Seven quantum particles joined as a network of 10 bonds: bounds from springs

Seven distinguishable particles of mass 1 move in the three-dimensional continuum at zero total momentum. They are bonded along 12, 14, 15, 16, 23, 26, 34, 45, 46, 47, and H = Σpᵢ²/2mᵢ + Σ_bonds v(r), with ħ = 1. Bound the ground-state energy E for v = −1/r and v = r^(3/2).

Bounds are rounded outwards (lower ones down, upper ones up), and the constants in their formulas in the safe direction. Percentages come from the printed numbers.

If the kinetic energy is at least Σap², with each p conjugate to its bond, then E is at least the sum of the lowest levels e(a) of ap² + v. The naive split divides each particle's 1/2m equally among its bonds. Any springs kr²/2 on the bonds give a split that wastes nothing: if their ground state has ⟨r²⟩ = (3/2)D on a bond, then a = kD²/2 and p = Σₗ⟨rₗ·r⟩pₗ/⟨r²⟩ (optimized Hall–Post). In the tables D, a and e are rounded down in turn, and sums count each bond of a row. For k = 1 the normal modes' z = ω² solve z⁶ − 20z⁵ + 156z⁴ − 602z³ + 1201z² − 1166z + 427 = 0, and are 0.939, 1.62, 2.32, 3.89, 4.94, 6.29, so Σω = ΣD ≈ 10.47.
bonds | naive a | D | a
12 | 1/8 + 1/6 = 7/24 | 0.996093 | 0.496100
14 | 1/8 + 1/10 = 9/40 | 0.894241 | 0.399833
15 | 1/8 + 1/4 = 3/8 | 1.070665 | 0.573161
16 | 1/8 + 1/6 = 7/24 | 0.964296 | 0.464933
23 | 1/6 + 1/4 = 5/12 | 1.125947 | 0.633878
26 | 1/6 + 1/6 = 1/3 | 1.027859 | 0.528247
34 | 1/4 + 1/10 = 7/20 | 1.082730 | 0.586152
45 | 1/10 + 1/4 = 7/20 | 1.051405 | 0.552726
46 | 1/10 + 1/6 = 4/15 | 0.968079 | 0.468588
47 | 1/10 + 1/2 = 3/5 | 1.287005 | 0.828190

For v = −1/r, scaling gives e(a) = −0.25/a. The best springs obey k ∝ 1/D^(3/2), solved by iteration (0.05 s) and rounded.
bond | naive e | e at k = 1 | tuned k | D | a | e
12 | −0.8572 | −0.5040 | 0.81 | 1.1220 | 0.5098 | −0.4904
14 | −1.1112 | −0.6253 | 1 | 0.9758 | 0.4760 | −0.5253
15 | −0.6667 | −0.4362 | 0.68 | 1.2623 | 0.5417 | −0.4616
16 | −0.8572 | −0.5378 | 0.92 | 1.0300 | 0.4880 | −0.5123
23 | −0.6000 | −0.3944 | 0.55 | 1.4524 | 0.5801 | −0.4310
26 | −0.7500 | −0.4733 | 0.77 | 1.1641 | 0.5217 | −0.4793
34 | −0.7143 | −0.4266 | 0.59 | 1.3837 | 0.5648 | −0.4427
45 | −0.7143 | −0.4524 | 0.68 | 1.2582 | 0.5382 | −0.4646
46 | −0.9375 | −0.5336 | 0.88 | 1.0635 | 0.4976 | −0.5025
47 | −0.4167 | −0.3019 | 0.25 | 2.4581 | 0.7552 | −0.3311
Summing over bonds gives E ≥ −7.6251 (naive), −4.6855 (k = 1) and −4.6408 (tuned k). Parabolas α + 0.102 kr²/2 that touch v lie above it, so envelope theory gives Σα + (3/2)Σω ≤ −6.1859 + 12.9127 × √0.102, and E ≤ −2.0619. A Gaussian with variances sD has ⟨H⟩ ≤ 3.2282/s − 7.1309/√s, so E ≤ −3.9379 at s = 0.82. Write it as exp(−ρ²/4s). Any function of this hyperradius ρ sees at most −0.71738∇² − 28.972/ρ in 18 dimensions, the operator that reproduces those terms, so E ≤ −4.0486.
Thus −4.6408 ≤ E ≤ −4.0486. Relative to the best upper bound, the three splits fall short by 88%, 16% and 15%, and the envelope misses by 49%. Tuning the springs closes 7% of the gap left at k = 1.

For v = r^(3/2), scaling gives e(a) ≥ 2.70809 a^(3/7). The best springs obey k ∝ 1/D^(1/4), solved by iteration (0.05 s) and rounded.
bond | naive e | e at k = 1 | tuned k | D | a | e
12 | 1.597 | 2.00536 | 0.97 | 1.012696 | 0.497393 | 2.00760
14 | 1.428 | 1.82826 | 1 | 0.904501 | 0.409061 | 1.84623
15 | 1.778 | 2.13337 | 0.95 | 1.093335 | 0.567806 | 2.12481
16 | 1.597 | 1.95036 | 0.98 | 0.975787 | 0.466558 | 1.95328
23 | 1.860 | 2.22745 | 0.94 | 1.156915 | 0.629072 | 2.22019
26 | 1.691 | 2.06005 | 0.96 | 1.046842 | 0.526021 | 2.05633
34 | 1.726 | 2.15396 | 0.95 | 1.109826 | 0.585064 | 2.15225
45 | 1.726 | 2.10043 | 0.96 | 1.072944 | 0.552580 | 2.10020
46 | 1.536 | 1.95692 | 0.98 | 0.981000 | 0.471556 | 1.96222
47 | 2.175 | 2.49790 | 0.9 | 1.352478 | 0.823138 | 2.49136
Summing over bonds gives E ≥ 17.114 (naive), 20.91406 (k = 1) and 20.91447 (tuned k). Parabolas α + 1.46 kr²/2 that touch v lie above it, so envelope theory gives Σα + (3/2)Σω ≤ 3.088 + 15.356 × √1.46, and E ≤ 21.643. A Gaussian with variances sD has ⟨H⟩ ≤ 3.83895/s + 22.6058 s^(3/4), so E ≤ 20.932 at s = 0.428. Functions of its hyperradius see at most −0.853100∇² + 2.61365 ρ^(3/2) in 18 dimensions, so E ≤ 20.928.
Thus 20.91447 ≤ E ≤ 20.928. Relative to the best upper bound, the three splits fall short by 18%, 0.067% and 0.065%, and the envelope misses by 3.4%. Tuning the springs closes 3% of the gap left at k = 1.